Intermediate Hamiltonians for the cut-off Coulomb potential

In the continuum in three dimensions, H = −½∇² + V(r) in atomic units, with V(r) = −1/(r + 0.5). Bound the lowest level E with ℓ = 0 and with ℓ = 1, by splitting off a solvable Coulomb Hamiltonian H₀ and projecting the rest on N functions. Errors, in brackets, are relative to the binding energy.

Bounds are rounded outwards (lower ones down, upper ones up), and the Sturmians' κ and Z in the safe direction. Errors come from the printed numbers.

Write H = H₀ + W with W > 0. By Cauchy–Schwarz, W ≥ Σ|i⟩(B⁻¹)ᵢⱼ⟨j| for any N functions, where Bᵢⱼ = ⟨i|1/W|j⟩. Bazley takes H₀'s lowest eigenstates, so the levels are bounded below by those of an N×N matrix, but capped at the first level of H₀ that is left out. Ritz's upper bound uses ⟨i|W|j⟩ in place of B⁻¹. Integrals and eigenvalues are enclosed in interval arithmetic, and errors are measured from the middle of a validated node count's interval. The tables give that matrix's lowest eigenvalue, the cap, and the resulting bounds.

For ℓ = 0, −0.244531440 < E < −0.244531439, and the next level is between −0.08416 and −0.08415. The base potential −1/r leaves W = 1/(r(1 + 2r)), with 1/W = r + 2r². H₀'s levels begin −0.5, −1/8 and −1/18, and its first two reduced radial functions are r e^(−r) and (1 − r/2)r e^(−r/2). In the first, ⟨1/W⟩ = 7.5, whose inverse 0.133333 replaces ⟨W⟩ ≈ 0.403653. For N = 2, with normalized functions, B ≈ [[7.50000, −6.51819], [−6.51819, 90.0000]] and B⁻¹ ≈ [[0.142290, 0.0103052], [0.0103052, 0.0118575]].
N | matrix's lowest | cap | lower | Ritz | lower, next level
1 | −0.3667 | −1/8 | −0.367 (50%) | −0.096 (61%) | −0.1250 (49%)
2 | −0.3581 | −1/18 | −0.359 (47%) | −0.198 (19%) | −0.1128 (34%)
3 | −0.3558 | −1/32 | −0.356 (46%) | −0.203 (17%) | −0.1111 (32%)
4 | −0.3548 | −0.02 | −0.355 (45%) | −0.205 (16%) | −0.1106 (31%)
6 | −0.35403 | −1/98 | −0.355 (45%) | −0.206 (16%) | −0.1101 (31%)

The deeper base −4.9/r, tuned for N = 6, has the levels −12.005, −3.00125 and −2401/1800. In its lowest state, ⟨1/W⟩ ≈ 0.0684348, whose inverse 14.6124 replaces ⟨W⟩ ≈ 22.7158. For N = 2, with normalized functions, B ≈ [[0.0684348, −0.0272599], [−0.0272599, 0.293225]] and B⁻¹ ≈ [[15.1744, 1.41070], [1.41070, 3.54150]].
N | matrix's lowest | cap | lower | Ritz | lower, next level
1 | 2.607 | −3.00125 | −3.01 (1130%) | 10.8 (4520%) | −3.01 (3480%)
2 | −0.0734 | −2401/1800 | −1.34 (448%) | 0.094 (138%) | −1.34 (1490%)
3 | −0.245216 | −0.7503125 | −0.751 (207%) | −0.222 (9.2%) | −0.751 (792%)
4 | −0.25271 | −0.4802 | −0.481 (97%) | −0.2395 (2.1%) | −0.481 (472%)
6 | −0.25276 | −0.245 | −0.2528 (3.4%) | −0.2397 (2.0%) | −0.245 (191%)
The cap sets the lower bound on E at N = 1, 2, 3 and 4.

Bound Coulomb states are not complete, but the Sturmians Sₙ, which are r e^(−κr) times Laguerre polynomials orthonormal in the weight 1/r, are. With a base −Z/r, they make H₀ + ½κ² diagonal, with entries κ(n + 1) − Z for n = 0, 1, …. Projecting W on Sₙ/r then proves E ≥ −½κ² if that diagonal plus B⁻¹ is positive, and no omitted entry is negative. Any Z ≥ 1 keeps W positive, and Z is taken about as large as the omitted entries allow. The Ritz column uses its own κ, at which −½κ² is its result. For N = 1, κ = 0.701 and Z = 1.4 give the entries −0.699 and 0.002, and B⁻¹ ≈ 0.699085 lifts the first to 0.000085. For N = 2, κ = 0.69961 and Z = 2 give the entries −1.30039, −0.60078 and 0.09883. Then B ≈ [[0.7619278, −0.07753408], [−0.07753408, 0.8136382]], and the sum [[0.0249219, 0.126293], [0.126293, 0.640302]] has determinant 7.6×10⁻⁶.
N | κ | Z | lower | Sturmian Ritz | time
1 | 0.701 | 1.4 | −0.2458 (0.52%) | −0.227 (7.2%) | 70 ms
2 | 0.69961 | 2 | −0.24473 (0.081%) | −0.24353 (0.41%) | 0.2 s
3 | 0.699377 | 2.7 | −0.244565 (0.014%) | −0.24435 (0.074%) | 0.4 s
4 | 0.699343 | 3.4 | −0.2445404 (0.0037%) | −0.244484 (0.019%) | 0.5 s
6 | 0.6993317 | 4.8 | −0.24453242 (0.00040%) | −0.2445252 (0.0026%) | 0.8 s
From below, one Sturmian beats the best result with six bound states.

For ℓ = 1, −0.097655617 < E < −0.097655616, and the next level is between −0.04695 and −0.04694. With the base −1/r, H₀'s levels begin −1/8, −1/18 and −1/32, and its first two reduced radial functions are r²e^(−r/2) and (1 − r/6)r²e^(−r/3). In the first, ⟨1/W⟩ = 65, whose inverse 0.0153846 replaces ⟨W⟩ ≈ 0.0340549. For N = 2, with normalized functions, B ≈ [[65.0000, −52.7303], [−52.7303, 372.500]] and B⁻¹ ≈ [[0.0173805, 0.00246035], [0.00246035, 0.00303285]].
N | matrix's lowest | cap | lower | Ritz | lower, next level
1 | −0.10962 | −1/18 | −0.1097 (12%) | −0.0909 (6.9%) | −0.0556 (18%)
2 | −0.10773 | −1/32 | −0.1078 (10%) | −0.0945 (3.2%) | −0.0525 (12%)
3 | −0.10708 | −0.02 | −0.1071 (9.7%) | −0.0951 (2.6%) | −0.0519 (11%)
4 | −0.10678 | −1/72 | −0.1068 (9.4%) | −0.0953 (2.4%) | −0.0516 (9.9%)
6 | −0.106501 | −1/128 | −0.1066 (9.2%) | −0.0955 (2.2%) | −0.0514 (9.5%)

The deeper base −3.5/r, tuned for N = 6, has the levels −49/32, −49/72 and −49/128. In its lowest state, ⟨1/W⟩ ≈ 0.520086, whose inverse 1.92276 replaces ⟨W⟩ ≈ 2.48594. For N = 2, with normalized functions, B ≈ [[0.5200864, −0.1973376], [−0.1973376, 1.364006]] and B⁻¹ ≈ [[2.03444, 0.294332], [0.294332, 0.775717]].
N | matrix's lowest | cap | lower | Ritz | lower, next level
1 | 0.3915 | −49/72 | −0.681 (597%) | 0.96 (1080%) | −0.681 (1350%)
2 | −0.05895 | −49/128 | −0.383 (292%) | −0.0371 (62%) | −0.383 (716%)
3 | −0.09591 | −0.245 | −0.245 (151%) | −0.0943 (3.4%) | −0.245 (422%)
4 | −0.0977131 | −49/288 | −0.1702 (74%) | −0.09755 (0.11%) | −0.171 (264%)
6 | −0.0977250 | −49/512 | −0.097725 (0.071%) | −0.097580 (0.077%) | −0.0958 (104%)
The cap sets the lower bound on E at N = 1, 2, 3 and 4.

With Sturmians, the entries are κ(n + 2) − Z. For N = 1, κ = 0.44229 and Z = 1.32 give the entries −0.43542 and 0.00687, and B⁻¹ ≈ 0.4354294 lifts the first to 9.4×10⁻⁶. For N = 2, κ = 0.441982 and Z = 1.76 give the entries −0.876036, −0.434054 and 0.007928. Then B ≈ [[1.137924165, −0.06415435546], [−0.06415435546, 1.154648576]], and the sum [[0.005518642, 0.04898076], [0.04898076, 0.4347318]] has determinant 1.4×10⁻⁸.
N | κ | Z | lower | Sturmian Ritz | time
1 | 0.44229 | 1.32 | −0.09782 (0.17%) | −0.0963 (1.4%) | 80 ms
2 | 0.441982 | 1.76 | −0.097675 (0.020%) | −0.09753 (0.13%) | 0.2 s
3 | 0.4419498 | 2.2 | −0.0976599 (0.0044%) | −0.097628 (0.028%) | 0.4 s
4 | 0.4419437 | 2.6 | −0.0976572 (0.0016%) | −0.0976475 (0.0083%) | 0.5 s
6 | 0.44194077 | 3.5 | −0.09765583 (0.00022%) | −0.0976543 (0.0013%) | 0.9 s
From below, two Sturmians beat the best result with six bound states.